Squares of differential operators for a position-dependent mass

(a) On the line, with p = −i d/dx, let H = px²p + p² + 3x² − (1/2)x. Enclose E₀, the infimum of ⟨H⟩.
(b) As in (a), with H = px²p + p² + 3x² − 2x.
(c) As in (a), with H = px²p + p² + 3x² − 3x.

Bounds are rounded outwards (lower ones down, upper ones up). Gaps and percentages come from the rounded numbers as printed.

(a) H is real, so take ψ real. Products are reduced by parts: ∫fψψ′ = −½∫f′ψ².

The squares
  ‖xψ′‖² = ⟨px²p⟩
  ‖ψ′ + (17/10)xψ − (3/20)ψ‖² = ⟨p² + (289/100)x² − (51/100)x − 671/400⟩
  (11/100)‖xψ + (1/22)ψ‖² = ⟨(11/100)x² + (1/100)x + 1/4400⟩
add up to ⟨H − 369/220⟩, so E₀ ≥ 369/220 > 1.67.

Mixing xψ′ into the squares does better:
  ‖xψ′ + (1/10)xψ + (1/2)ψ‖² = ⟨px²p + (1/100)x² − (1/10)x − 1/4⟩
  ‖ψ′ + (17/10)xψ − (1/8)ψ‖² = ⟨p² + (289/100)x² − (17/40)x − 539/320⟩
  (1/10)‖xψ + (1/8)ψ‖² = ⟨(1/10)x² + (1/40)x + 1/640⟩
These add up to ⟨H − 1237/640⟩, so E₀ ≥ 1237/640 > 1.93.

The state e^(−x²) has ⟨px²p⟩ = 3/4, ⟨p²⟩ = 1, ⟨x²⟩ = 1/4 and ⟨x⟩ = 0, so E₀ ≤ 3/4 + 1 + 3/4 = 5/2 = 2.5.

So 1.93 ≤ E₀ ≤ 2.50, a gap of 30% of the height above the least value of H's Weyl symbol (1.92). Numerically (uncertified) E₀ ≈ 2.397. On the same scale the lower bounds 1.67 and 1.93 miss it by 38% and 24%, and the upper by 5.4%.

(b) The squares
  ‖xψ′‖² = ⟨px²p⟩
  ‖ψ′ + (27/16)xψ − (9/16)ψ‖² = ⟨p² + (729/256)x² − (243/128)x − 351/256⟩
  (39/256)‖xψ − (1/3)ψ‖² = ⟨(39/256)x² − (13/128)x + 13/768⟩
add up to ⟨H − 65/48⟩, so E₀ ≥ 65/48 > 1.35.

Mixing xψ′ into the squares does better:
  ‖xψ′ + (3/5)xψ + (2/5)ψ‖² = ⟨px²p + (9/25)x² − (18/25)x − 6/25⟩
  ‖ψ′ + (8/5)xψ − (2/5)ψ‖² = ⟨p² + (64/25)x² − (32/25)x − 36/25⟩
  (2/25)‖xψ‖² = ⟨(2/25)x²⟩
These add up to ⟨H − 42/25⟩, so E₀ ≥ 42/25 = 1.68.

The state e^(−3(x − 1/4)²/4) has ⟨px²p⟩ = 51/64, ⟨p²⟩ = 3/4, ⟨x²⟩ = 19/48 and ⟨x⟩ = 1/4, so E₀ ≤ 51/64 + 3/4 + 19/16 − 1/2 = 143/64 < 2.24.

So 1.68 ≤ E₀ ≤ 2.24, a gap of 28% of the height above the least value of H's Weyl symbol (1.97). Numerically (uncertified) E₀ ≈ 2.136. On the same scale the lower bounds 1.35 and 1.68 miss it by 40% and 23%, and the upper by 5.3%.

(c) The squares
  ‖xψ′‖² = ⟨px²p⟩
  ‖ψ′ + (17/10)xψ − (17/20)ψ‖² = ⟨p² + (289/100)x² − (289/100)x − 391/400⟩
  (11/100)‖xψ − (1/2)ψ‖² = ⟨(11/100)x² − (11/100)x + 11/400⟩
add up to ⟨H − 19/20⟩, so E₀ ≥ 19/20 = 0.95.

Mixing xψ′ into the squares does better:
  ‖xψ′ + (3/5)xψ + (1/5)ψ‖² = ⟨px²p + (9/25)x² − (24/25)x − 4/25⟩
  ‖ψ′ + (8/5)xψ − (3/5)ψ‖² = ⟨p² + (64/25)x² − (48/25)x − 31/25⟩
  (2/25)‖xψ − (3/4)ψ‖² = ⟨(2/25)x² − (3/25)x + 9/200⟩
These add up to ⟨H − 271/200⟩, so E₀ ≥ 271/200 > 1.35.

The state e^(−3(x − 1/2)²/4) has ⟨px²p⟩ = 15/16, ⟨p²⟩ = 3/4, ⟨x²⟩ = 7/12 and ⟨x⟩ = 1/2, so E₀ ≤ 15/16 + 3/4 + 7/4 − 3/2 = 31/16 < 1.94.

So 1.35 ≤ E₀ ≤ 1.94, a gap of 29% of the height above the least value of H's Weyl symbol (2.04). Numerically (uncertified) E₀ ≈ 1.788. On the same scale the lower bounds 0.95 and 1.35 miss it by 41% and 21%, and the upper by 7.5%.